Choosing moments to bound the energy of a C₉H₉ cation with one triangle in the Hubbard model

The neutral parent is C₉H₉, with the SMILES [CH2]C=C(C=C)C=C1C=C1. Its nine carbons, numbered in that order, have one π orbital each, and the nine bonds are 1–2–3–4–5, 6–7–8–9, 3–6 and 7–9. The Hamiltonian is H = −t Σ hᵢⱼ + U Σ nᵢ↑nᵢ↓, where hᵢⱼ = Σσ (c†ᵢσ cⱼσ + h.c.) hops along a bond. Here t = 1 and U = 4, so energies are in units of t.

E₀ is the lowest energy of this finite lattice model with eight π electrons. Which of 11 families of constraints raise a lower bound on it most cheaply?

Bounds are rounded outwards (lower ones down, upper ones up), and in the table of candidates, shares between 1.5% and 2% are rounded down. Unless stated otherwise, gaps and percentages come from the printed numbers.

The Hückel levels are −2.273, −1.833, −1, −0.594, 0.290, 1 (twice), 1.365 and 2.043, so eight free electrons close a shell below a gap of 0.884, at a total of −11.40. With the interaction, the best determinant found, which breaks spin symmetry with |n↑ − n↓| up to 0.87, gives E₀ ≤ −5.37731, and a Lanczos vector of spin 0 over 15,876 determinants gives E₀ ≤ −6.62637. Their difference, 1.24906, serves as the correlation energy.

A ground state makes the matrix ⟨A†B⟩ positive semidefinite for A, B in any list of operators, and has ⟨A†(Σnᵢ − 8)⟩ = 0, so the least ⟨H⟩ under these conditions is a lower bound. The first list has 1, cᵢσ, nᵢ, nᵢ↑nᵢ↓, cᵢ↑cᵢ↓, the spins Sᵢ and their adjoints. Averaging over spin rotations and the four permutations of the atoms that preserve H leaves 142 unknown moments, and the bound is −11.39176. No state has the optimal moments found. They make atom 2 empty, single and double with probabilities p₀ = 0.000, p₁ = 1.000 and p₂ = 0.000, for which Cauchy–Schwarz limits √(⟨h₁₂⟩² + ⟨h₂₃⟩²) to √(8p₁)(√p₀ + √p₂) = 0.00, yet they have √(1.785² + 0.864²) = 1.98.

At atom 3 the equations of motion are
  [c₃↑, H] = −c₂↑ − c₄↑ − c₆↑ + 4n₃↓c₃↑,
  [n₃↓c₃↑, H] = 4n₃↓c₃↑ − (n₃↓c₂↑ − S⁻₃c₂↓ + c†₂↓c₃↑c₃↓) − (n₃↓c₄↑ − S⁻₃c₄↓ + c†₄↓c₃↑c₃↓) − (n₃↓c₆↑ − S⁻₃c₆↓ + c†₆↓c₃↑c₃↓).
They suggest some of these 11 candidates, each taken together with adjoints, spin-rotated images and i ↔ j:
- Hubbard operators: nᵢ↓cᵢ↑ on the 9 atoms
- hops: Σσ c†ᵢσ cⱼσ on the 9 bonds
- singlet pairs: cᵢ↑cⱼ↓ − cᵢ↓cⱼ↑ on the 9 bonds
- spin-dressed electrons: Sᶻᵢcⱼ↑ + S⁻ᵢcⱼ↓ on the 9 bonds
- charge-dressed electrons: nᵢcⱼ↑ on the 9 bonds
- pair-dressed holes: c†ⱼ↓cᵢ↑cᵢ↓ on the 9 bonds
- exchange operators: Sᵢ·Sⱼ on the 9 bonds
- distant spin dressings: Sᶻᵢcₖ↑ + S⁻ᵢcₖ↓ on the 8 pairs i, k two bonds apart
- distant charge dressings: nᵢcₖ↑ on the 8 pairs i, k two bonds apart
- four-site density matrices: ρ ⪰ 0 on the 10 connected sets of four
- stationarity conditions: ⟨[H, A†B]⟩ = 0, true of any eigenstate, for A and B of the form cᵢ↑ or nᵢ↓cᵢ↑

Each round tries every candidate left. The table gives the share of the remaining gap that it closes, and in brackets the moments that it adds. Of those that close at least 2% and a third of the round's largest share, the best per added moment is kept. A row ends when its family is kept, and too large means over 3500 moments. We stop after six rounds. Figures for sets whose bounds aren't printed use unrounded values.

candidate | round 1 | round 2 | round 3 | round 4 | round 5 | round 6
Hubbard operators | 86% (54)
hops | 48% (105) | 1% (94) | 2% (90) | 2% (80) | 1% (64) | 0.1% (57)
singlet pairs | 50% (60) | 0.4% (49) | 0% (49) | 0% (49) | 0% (42) | <0.1% (31)
spin-dressed electrons | 0% (132) | 62% (167)
charge-dressed electrons | 56% (131) | 25% (166) | 24% (244) | 28% (302)
pair-dressed holes | 58% (121) | 8% (165) | 14% (243) | 17% (300) | 43% (378)
exchange operators | 0% (77) | 0% (77) | 0.1% (75) | 0.1% (65) | <0.1% (65) | 0% (65)
distant spin dressings | 0% (108) | 33% (139) | 45% (216)
distant charge dressings | <0.1% (107) | 9% (138) | 4% (234) | 5% (270) | 24% (259) | 21% (318)
four-site density matrices | too large | too large | too large | too large | too large | too large
stationarity conditions | 0% (67) | 1% (47) | 3% (47) | 1.6% (47) | 2% (47) | 19% (0)

round | added | moments | largest block | seconds for the kept set | E₀ ≥ | gap/correlation energy
1 | Hubbard operators | 196 | 12 | 0.07 | −7.29078 | 53%
2 | spin-dressed electrons | 363 | 23 | 0.2 | −6.88089 | 20%
3 | distant spin dressings | 579 | 32 | 0.4 | −6.76662 | 11%
4 | charge-dressed electrons | 881 | 43 | 1.3 | −6.72727 | 8.1%
5 | pair-dressed holes | 1259 | 54 | 2.4 | −6.68436 | 4.6%
6 | stationarity conditions | 1259 | 54 | 2.6 | −6.67349 | 3.8%

The spin-dressed electrons work together with the Hubbard operators: they raise the bound by under 0.001 in round 1, but by 0.40989 in round 2. Once the Hubbard operators are in, the gain from pair-dressed holes falls from 2.787 to 0.052. Leaving one family out of the final set multiplies its gap by 8.9 (Hubbard operators), 5.1 (spin-dressed electrons), 1.76 (distant spin dressings), 2.2 (charge-dressed electrons), 2.1 (pair-dressed holes) and 1.23 (stationarity conditions).

Here are some uncertified moments of the optima found, beside the symmetry-averaged trial state's. Spin correlations are left out where the energy needn't fix them yet.

moment | round 1 | round 2 | round 6 | trial state
⟨n₁⟩ | 0.954 | 0.970 | 0.981 | 0.979
⟨n₂⟩ | 0.921 | 0.961 | 0.976 | 0.978
⟨n₃⟩ | 0.880 | 0.915 | 0.918 | 0.922
⟨n₆⟩ | 0.894 | 0.935 | 0.941 | 0.945
⟨n₇⟩ | 0.826 | 0.770 | 0.731 | 0.730
⟨n₁↑n₁↓⟩ | 0.049 | 0.060 | 0.066 | 0.068
⟨n₂↑n₂↓⟩ | 0.074 | 0.086 | 0.091 | 0.093
⟨n₃↑n₃↓⟩ | 0.068 | 0.087 | 0.096 | 0.100
⟨n₆↑n₆↓⟩ | 0.046 | 0.077 | 0.089 | 0.095
⟨n₇↑n₇↓⟩ | 0.070 | 0.067 | 0.066 | 0.067
⟨h₁₂⟩ | 1.284 | 1.280 | 1.302 | 1.324
⟨h₂₃⟩ | 0.893 | 0.818 | 0.721 | 0.695
⟨h₃₆⟩ | 0.967 | 1.062 | 1.160 | 1.188
⟨h₆₇⟩ | 0.969 | 0.900 | 0.836 | 0.835
⟨h₇₈⟩ | 0.960 | 0.981 | 1.021 | 1.027
⟨S₁·S₂⟩ | – | −0.521 | −0.534 | −0.542
⟨S₂·S₃⟩ | – | −0.234 | −0.153 | −0.133
⟨S₃·S₆⟩ | – | −0.336 | −0.358 | −0.365
⟨S₆·S₇⟩ | – | −0.158 | −0.118 | −0.120

The mean occupations per one-electron orbital, each rounded on its own, are:

level | round 1 | round 2 | round 6 | trial state
−2.273 | 1.919 | 1.879 | 1.873 | 1.875
−1.833 | 1.865 | 1.835 | 1.826 | 1.826
−1.000 | 1.658 | 1.712 | 1.706 | 1.712
−0.594 | 1.404 | 1.564 | 1.632 | 1.660
0.290 | 0.567 | 0.405 | 0.330 | 0.297
1.000 | 0.220 | 0.190 | 0.194 | 0.189
1.365 | 0.146 | 0.112 | 0.109 | 0.107
2.043 | 0.002 | 0.114 | 0.136 | 0.146

With the multipliers checked in interval arithmetic, the families kept give −6.67349 ≤ E₀ ≤ −6.62637. For other values of U, here is the bracket with the first list and Hubbard operators, and the share of it that one more family closes. Families that would need 1800 moments or more in the original model are left out.

U | 1 | 2 | 8 | 16
E₀ ≤ | −9.756 | −8.443 | −4.856 | −3.651
E₀ ≥ | −9.847 | −8.732 | −5.871 | −4.829
hops | 0% | 0% | 2% | 2%
singlet pairs | 0% | 0% | 3% | 3%
spin-dressed electrons | 66% | 65% | 61% | 64%
charge-dressed electrons | 39% | 32% | 27% | 42%
pair-dressed holes | 16% | 13% | 6% | 5%
exchange operators | 0% | 0% | 0% | 0%
distant spin dressings | 40% | 37% | 32% | 30%
distant charge dressings | 17% | 12% | 8% | 8%
stationarity conditions | 0.1% | 0.4% | 2% | 2%